15 + 2 unequal charges on the sphere S² with the logarithmic repulsion −ln r

17 classical particles lie on the unit sphere in ℝ³: 15 of kind A with charge q = 1 and 2 of kind B with charge q = 4. A pair at chord distance r has the energy qq′ times −ln r. Enclose the lowest total energy E₀.

Bounds are rounded outwards (lower ones down, upper ones up). Unless stated otherwise, gaps come from the printed bounds.

With t = x·y = 1 − r²/2, two unit charges have f(t) = −½ ln(2 − 2t). The zonal polynomials of S² are P₁ = t, P₂ = (3t² − 1)/2, P₃ = (5t³ − 3t)/2, P₄ = (35t⁴ − 30t² + 3)/8, … By the addition theorem, Σ_ij z_i z_j P_k(t_ij) ≥ 0 for any weights z.

First take z = q. Then any h = Σ c_k P_k ≤ f with c₁, c₂, … ≥ 0 gives E₀ ≥ [529c₀ − 47h(1)]/2, as Σq = 23 and Σq² = 47. That is the Delsarte–Yudin problem for M = 529/47 ≈ 11.255 equal particles. If their low multipoles vanished, a particle's partners would have Σ t^j = M⟨t^j⟩ − 1, with the uniform average ⟨t^j⟩, that is −1, 2.7518, −1, 1.2511, −1, … The best h of degree m touches f at the nodes t of their Gauss or Radau rule, with weights w, and proves 23.5 Σ w f. The table uses the unrounded t and w.
m | t (w) | f(t) | lower bound
1 | −0.098 (10.26) | −0.3931 | −94.8
2 | −1 (2.47), 0.189 (7.78) | −0.6931, −0.2417 | −84.48
3 | −0.648 (4.72), 0.373 (5.53) | −0.5964, −0.1136 | −80.96
4 | −1 (0.87), −0.476 (4.55), 0.420 (4.84) | −0.6931, −0.5414, −0.07441 | −80.43

A single h touches f at the same t for all pairs, whatever their charges. Instead give pairs of the kinds a and b their own h_ab = c_ab + Σ G_k[a, b] P_k ≤ f. If the matrices G_k are positive semidefinite, each multipole term T_k = ½ Σ_ij q_i q_j G_k[a_i, a_j] P_k(t_ij) is nonnegative, and E is a constant plus Σ_pairs qq′(f − h_ab) + Σ T_k. A certificate of degree 4, checked in interval arithmetic, is
h_AA = −0.23095 + 0.6569 P₁ + 0.2778 P₂ + 0.1265 P₃ + 0.0434 P₄
h_AB = −0.25564 + 0.5831 P₁ + 0.1887 P₂ + 0.0511 P₃ + 0.0055 P₄
h_BB = −0.28377 + 0.5176 P₁ + 0.1282 P₂ + 0.0207 P₃ + 0.0007 P₄
The G_k pass an exact positivity test, with determinants 5.8×10⁻⁶, 6.3×10⁻⁶, 7.3×10⁻⁶, 1.3×10⁻⁷. The constant is qq′c_ab for each pair, less ½q² Σ_k G_k[a, a] for each particle:
E₀ ≥ 105 × (−0.23095) + 120 × (−0.25564) + 16 × (−0.28377) − 7.5 × 1.1046 − 16 × 0.6672 = −78.42657.

Semidefinite programs give the best certificates. The middle columns are the dual optimum's nearest shell with at least 0.05 partners, as t (partners), and are uncertified.
degree | A around A | A around B | B around B | lower bound | seconds
1 | 0.004 (14) | −0.153 (15) | −0.335 (1) | −94.2 | 0.07
2 | 0.33 (10.8) | 0.092 (11.12) | −0.202 (1) | −83.57 | 0.1
4 | 0.632 (5.92) | 0.224 (8.92) | −0.193 (0.8) | −78.419 | 0.2
5 | 0.674 (4.91) | 0.3 (7.25) | −0.135 (0.8) | −77.844 | 0.2
7 | 0.701 (4) | 0.338 (7.5) | −1 (1) | −77.6109 | 0.3
12 | 0.702 (3.97) | 0.338 (7.5) | −1 (1) | −77.6078 | 0.6
20 | 0.702 (3.97) | 0.338 (7.5) | −1 (1) | −77.6077 | 1.2

The best of 800 numerical descents (point group Cs) has its nearest pairs in these ranges (up to four in a row).
pairs | t (partners) | energy of all such pairs
A around A | 0.76 to 0.61 (3.73), 0.52 (0.27), 0.41 (0.27), 0.31 (0.27) | −28.5372
A around B | 0.37 to 0.3 (7.5), −0.31 to −0.4 (7.5) | −37.9319
B around B | −1 (1) | −11.0886
So −77.6077 ≤ E₀ ≤ −77.5577. Relative to the correlation energy (the 31.01 saved over random positions), the gap is 9.3% with a single h of degree 4, and with matrices 54% at degree 1, 19% at 2, 2.8% at 4, 0.92% at 5, 0.17% at 7, 0.16% at 12 and 0.16% at 20.

From unrounded values, the last gap comes from f − h on AA pairs (42%), T₇ (18%), T₅ (12%), T₃ (7%) and other terms, each no larger (21% in all). In the degree-20 certificate, the top eigenvectors of G₁, G₂, …, times the charges, weight a B 3.46, 2.47, 1.23, −0.03, −1.02, −1.51 times as much as an A, against the charge ratio 4.